Zero-range trimers of two identical ¹⁶⁸Er bosons and one ²³Na atom

Two identical ¹⁶⁸Er bosons and one ²³Na atom are at rest in the continuum, with orbital angular momentum L = 0. Units are such that ħ²/2m = 23/168 and 1. The ¹⁶⁸Er–²³Na pairs alone have zero-range s-wave forces, which act only while the third particle's wave number q is below Λ = 1. The scattering length is a = −50, −100, −1000, ∞, 5000, 200 or 40. Enclose the trimers' energies E = −B.

Bounds and ranges are rounded outwards (lower ends down, upper ends up), with λ rounded up. Percentage excesses and successive ratios come from the printed bounds.

Counting levels. Below the dimer threshold, the number of levels under −B equals the number of eigenvalues above 1 of the Skorniakov–Ter-Martirosian kernel K(q, q′) on 0 < q < Λ (Birman–Schwinger). With k = ħ²/2m, a pair ij and its spectator l have kinetic energy κp² + νq², where κ = kᵢ + kⱼ and ν = kₗ + kᵢkⱼ/κ, and d(q) is the pair's inverse scattering amplitude. Passing a particle k from a pair κ to a pair κ′ contributes w/(π sin φ) times the Legendre function Q₀(z) = artanh(1/z), where sin φ = k/√(κκ′) and w counts the exchanges:
¹⁶⁸Er–²³Na has κ = 191/168 and ν ≈ 0.2573, so d(q) = √(0.2263q² + (168/191)B) − 1/a;
w = 1 and sin φ ≈ 0.8796 give K ≈ 0.3619 Q₀[((191/168)q² + (191/168)q′² + B)/(2qq′)]/√(d(q) d(q′)).
These decimals are rounded, and everything is calculated from the unrounded κ, ν and sin φ.

Scale invariance. At B = 1/a = 0 and without the cut-off, K multiplies q^(is − 1/2) by 2w sinh(φs)/[s sin 2φ cosh(πs/2)]. At s = 0 and φ ≈ 1.07498 this becomes 2wφ/sin 2φ, which is at most λ = 2.569. It falls to 1 at s₀ ∈ [1.19286, 1.19287], so when every a is infinite there is an Efimov tower, with energy ratios tending to exp(2π/s₀) ≈ 193.9. Since Q₀ is positive and falls as B grows, Schur's test rules out levels below −B if d(q) ≥ λq√(ν/κ) for all q < Λ. Take a = −100. The worst q is Λ, so B ≤ κ(λΛ√(ν/κ) + 1/a)² − νΛ² ≤ 1.42.

Sharper tests. A trace of K² or K⁴ below 1 also excludes levels. For two-sided bounds, K is interpolated at n Gauss points on each of about 7 panels (more at shallower depths). Analyticity bounds the error in the Hilbert–Schmidt norm by a δ ∝ 3⁻ⁿ, and no eigenvalue moves by more. For the lowest level:
test | B ≥ | B ≤ | its excess over the best lower bound | time
Schur's test | – | 1.42 | 6670% | <0.01 s
tr K² < 1 | – | 0.0239 | 14% | 0.04 s
tr K⁴ < 1 | – | 0.021068 | 0.45% | 0.04 s
n = 7, δ ≈ 0.12 | 0.0049 | 0.039 | 86% | 0.09 s
n = 10, δ ≈ 0.0044 | 0.0204 | 0.0215 | 2.5% | 0.07 s
n = 14, δ ≈ 5.4×10⁻⁵ | 0.020968 | 0.020981 | 0.030% | 0.08 s
n = 19, δ ≈ 2.2×10⁻⁷ | 0.02097463 | 0.02097473 | 0.00048% | 0.1 s
At that level K's largest eigenvalues in size are about 1.000, 0.250, 0.076, 0.026 and 0.010; all but the 1 are slack in the traces. As the depth below threshold shrinks, the three highest eigenvalues rise (uncertified; the trace runs over all, unrounded):
depth | first | second | third | tr K²
2 | 0.0551 | 0.00081 | 1.8×10⁻⁵ | 0.003041
0.2 | 0.4090 | 0.0443 | 0.00670 | 0.1693
0.02 | 1.011 | 0.2560 | 0.0787 | 1.095
0.002 | 1.430 | 0.5467 | 0.2257 | 2.410
0.0002 | 1.622 | 0.7680 | 0.3744 | 3.419
2×10⁻⁶ | 1.688 | 0.8905 | 0.4934 | 4.032
2×10⁻⁸ | 1.689 | 0.8940 | 0.4990 | 4.061

The spectrum, with n = 19 (14 for the last column) and up to five levels. Depths are measured from the threshold.
a | threshold B | depths of the levels | any other is shallower than
−50 | 0 | [0.01772, 0.01773] | 3×10⁻¹²
−100 | 0 | [0.02097, 0.02098] | 3×10⁻¹²
−1000 | 0 | [0.02404, 0.02405]; [9.444×10⁻⁵, 9.446×10⁻⁵] | 3×10⁻¹²
∞ | 0 | [0.024396, 0.024397]; [0.00012021, 0.00012023]; [6.1988×10⁻⁷, 6.1992×10⁻⁷]; [3.1970×10⁻⁹, 3.1973×10⁻⁹]; [1.6488×10⁻¹¹, 1.6491×10⁻¹¹] | –
5000 | 4.548×10⁻⁸ | [0.02446, 0.02447]; [0.0001255, 0.0001256]; [1.006×10⁻⁶, 1.007×10⁻⁶]; [2.546×10⁻⁸, 2.547×10⁻⁸] | 5×10⁻¹²
200 | 2.842×10⁻⁵ | [0.02614, 0.02615]; [0.0002518, 0.0002519]; [6.619×10⁻⁶, 6.621×10⁻⁶] | 3×10⁻⁹
40 | 0.0007106 | [0.03298, 0.03299]; [0.0006919, 0.0006920] | 7×10⁻⁸
At a = ∞ successive ratios lie in [202.9, 203.0], [193.9, 194.0], [193.8, 194.0] and [193.8, 194.0], against the limit of about 193.9. At a = −50, −100 and −1000 the trimer is Borromean, as no pair binds.